The best shape of cluster for the Kondo–Heisenberg model on the trellis lattice at n = 1

Spin-½ electrons move on an infinite two-dimensional lattice with sites A and B in each cell. Each site i also has a localized spin ½, labelled i′. Each cell's bonds, with the far end's cell offset in brackets, are of three types:
  α (legs): A–A(1,0), B–B(1,0), with t = 1, J′ = 1
  β (rungs): A–B, with t = 0.5, J′ = 0.25
  γ (between ladders): B–A(0,1), B–A(1,1), with t = 1, J′ = 1
Each site has five bonds.

  H = Σ_bonds [−t T_ij + J′ S_i′·S_j′] + Σ_sites J_K S_i·S_i′,

with T_ij = Σ_σ (c†_iσ c_jσ + h.c.), n_i = n_i↑ + n_i↓ and S_i the spin at i. Here J_K = 2. There is n = 1 electron per site, and e is the ground-state energy per site.

Which of these clusters of four sites gives the highest lower bound on e? Sites are named by position, so B10 is site B of cell (1,0).
  (a) A00 B00 A11 A21
  (b) A01 B01 B10 A11
  (c) A00 B00 A10 A11
  (d) A00 B00 A01 B10
  (e) A00 B00 A01 A11
  (f) A00 B00 B10 A11

Bounds are rounded outwards (lower ones down, upper ones up). Gaps come from the printed numbers.

Averaging a ground state over the lattice's symmetries keeps its energy and gives equivalent terms equal means. All sites are equivalent. So if a cluster operator h has the same total coefficient, for each type of term, as one cell of H − μ Σ n_i, then 2e − 2μ = ⟨h⟩, which is at least the lowest level λ of h over all sectors of particle number and Sᶻ. Each bound has its own best μ, and a cluster's means refer to a mixture of the lowest states of h with the right density. A cell has two α bonds, one β bond and two γ bonds, so with the sites numbered as listed, equal weights are:
cluster | bonds | shape | weight of a bond (α, β, γ) | of a site
(a) | α 34, β 12, γ 23 | path | 2, 1, 2 | 1/2
(b) | α 14, β 12, γ 34 | path | 2, 1, 2 | 1/2
(c) | α 13, β 12, γ 24 | path | 2, 1, 2 | 1/2
(d) | α 24, β 12, γ 23 | star | 2, 1, 2 | 1/2
(e) | α 34, β 12, γ 23 24 | triangle, one dangling site | 2, 1, 1 | 1/2
(f) | α 23, β 12, γ 24 34 | triangle, one dangling site | 2, 1, 1 | 1/2

Upper bounds come from trial states. Uncorrelated sites, filled at random so as to minimize just the on-site terms, have energy −1.5. A Fermi sea among frozen local spins (hardly any net spin) gives e ≤ −2.0065. Separate strips holding 4/5 of the bonds, in matrix-product states of bond dimension 120, give e ≤ −2.3568. A gap is the distance from a lower bound to −2.3568, relative to the energy −1.5 + 2.3568 = 0.8568 gained over the uncorrelated sites.

Each bound is at its best μ. N lists the particle numbers in one optimal mixture, with uncertified probabilities.
cluster | equal weights | optimized weights | gap | N | seconds
(a) | −4.5837 | −4.3547 | 233% | 4 | 0.2
(b) | −4.5837 | −4.3547 | 233% | 4 | 0.2
(c) | −5.6066 | −5.6062 | 379% | 4 | 0.1
(d) | −4.5335 | −4.0020 | 192% | 2 (0.14), 3 (0.27), 4 (0.17), 5 (0.27), 6 (0.15) | 0.2
(e) | −3.9861 | −3.7016 | 157% | 3 (0.02), 4 (0.96), 5 (0.02) | 0.2
(f) | −3.8933 | −3.3721 | 118% | 3 (0.04), 4 (0.92), 5 (0.04) | 0.4

Cluster (f) is best either way. Here a cluster with more bonds always gives the better optimized bound. Reweighting helps (d) most, by 0.5315.

The weights of (c), at μ = 0, round to
  h = −2 T_13 − 0.5 T_12 − 2 T_24 + 1.74 S_1·S_1′ + 1.74 S_2·S_2′ + 0.26 S_3·S_3′ + 0.26 S_4·S_4′ + 2 S_1′·S_3′ + 0.25 S_1′·S_2′ + 2 S_2′·S_4′.
With 0, 1, 2, … electrons the lowest levels are about −3.00, −5.38, −7.68, −9.47, −11.212, −9.47, −7.68, −5.38, −3.00. The proved minimum gives e ≥ −11.2123/2 ≥ −5.6062.

The weights of (e), at μ = 2.14, round to
  h = −2 T_34 − 0.5 T_12 − 2(T_23 + T_24)/2 − 0.35 S_1·S_1′ + 1.15 S_2·S_2′ + 3.2(S_3·S_3′ + S_4·S_4′)/2 + 2 S_3′·S_4′ + 0.25 S_1′·S_2′ + 2(S_2′·S_3′ + S_2′·S_4′)/2 + 0.12 n_1 − 0.22 n_2 − 4.18(n_3 + n_4)/2.
The levels are about −1.69, −6.34, −10.99, −11.680, −11.683, −11.678, −11.651, −11.35, −10.25. The proved minimum gives e ≥ [−11.6833 + 2.14 × 2]/2 ≥ −3.7017. A separate certificate, not shown, has less rounded coefficients, and its own minimum over all particle numbers gives −3.7016.

For (f), at μ = 1.42, h is the sum over rows of the coefficient times the average of the operators.
operators | equal share | mean at equal shares (uncertified) | optimized coefficient, rounded
T_ij on γ bonds, total −2:
  T_24 | 1/2 | 0.51 | −1.2
  T_34 | 1/2 | 0.58 | −0.8
S_i·S_i′, total 4:
  S_1·S_1′ | 1/4 | −0.69 | 0.04
  S_2·S_2′ | 1/4 | −0.08 | 2.87
  S_3·S_3′ | 1/4 | −0.08 | 1.15
  S_4·S_4′ | 1/4 | −0.61 | −0.06
S_i′·S_j′ on γ bonds, total 2:
  S_2′·S_4′ | 1/2 | 0.01 | 1.06
  S_3′·S_4′ | 1/2 | −0.02 | 0.94
n_i, total −2.84:
  n_1 | 1/4 | 1.04 | 0.12
  n_2 | 1/4 | 0.93 | −1.23
  n_3 | 1/4 | 0.91 | −1.32
  n_4 | 1/4 | 1.12 | −0.41
The terms that leave no choice add −2 T_23 − 0.5 T_12 + 2 S_2′·S_3′ + 0.25 S_1′·S_2′.
The levels are about −1.51, −5.87, −9.554, −9.582, −9.587, −9.586, −9.48, −8.83, −7.19. The proved minimum gives e ≥ [−9.5868 + 1.42 × 2]/2 = −3.3734. A separate certificate with less rounded coefficients gives −3.3721. Equal weights let ⟨S_3·S_3′⟩ exceed ⟨S_1·S_1′⟩ by 0.61, and the optimum brings both to about −0.21.

The gap 1.0153 of (f) splits among the terms of H by the difference of their uncertified means:
term | coefficient per site | mean in the bound | in the best trial state | part of the gap
T_ij on α bonds | −1 | 1.4561 | 0.6775 | 0.7786
T_ij on β bonds | −0.25 | 0.7312 | 0.0000 | 0.1828
T_ij on γ bonds | −1 | 0.6538 | 0.5148 | 0.1390
S_i·S_i′ | 2 | −0.2109 | −0.4344 | −0.4470
S_i′·S_j′ on α bonds | 1 | −0.5938 | −0.1918 | 0.4020
S_i′·S_j′ on β bonds | 0.125 | −0.1133 | 0.0000 | 0.0142
S_i′·S_j′ on γ bonds | 1 | −0.0497 | −0.1039 | −0.0542
These approximate parts add up to 1.0154.

Two shapes can share H, each adding its own λ. Pairing (f) with (a), (b), (c), (d) or (e) gains nothing at this precision.

Result: −3.3721 ≤ e ≤ −2.3568, a gap of 118%. The lower bound comes from the separate certificate for cluster (f). The best mean-field energy found, −2.0065, is too high by 0.3503 to 1.3656.

With J_K and J′ tripled, the optimized bounds become (a) −7.0777, (b) −7.0777, (c) −9.0067, (d) −6.7734, (e) −6.3011 and (f) −5.9770, so the lead is unchanged.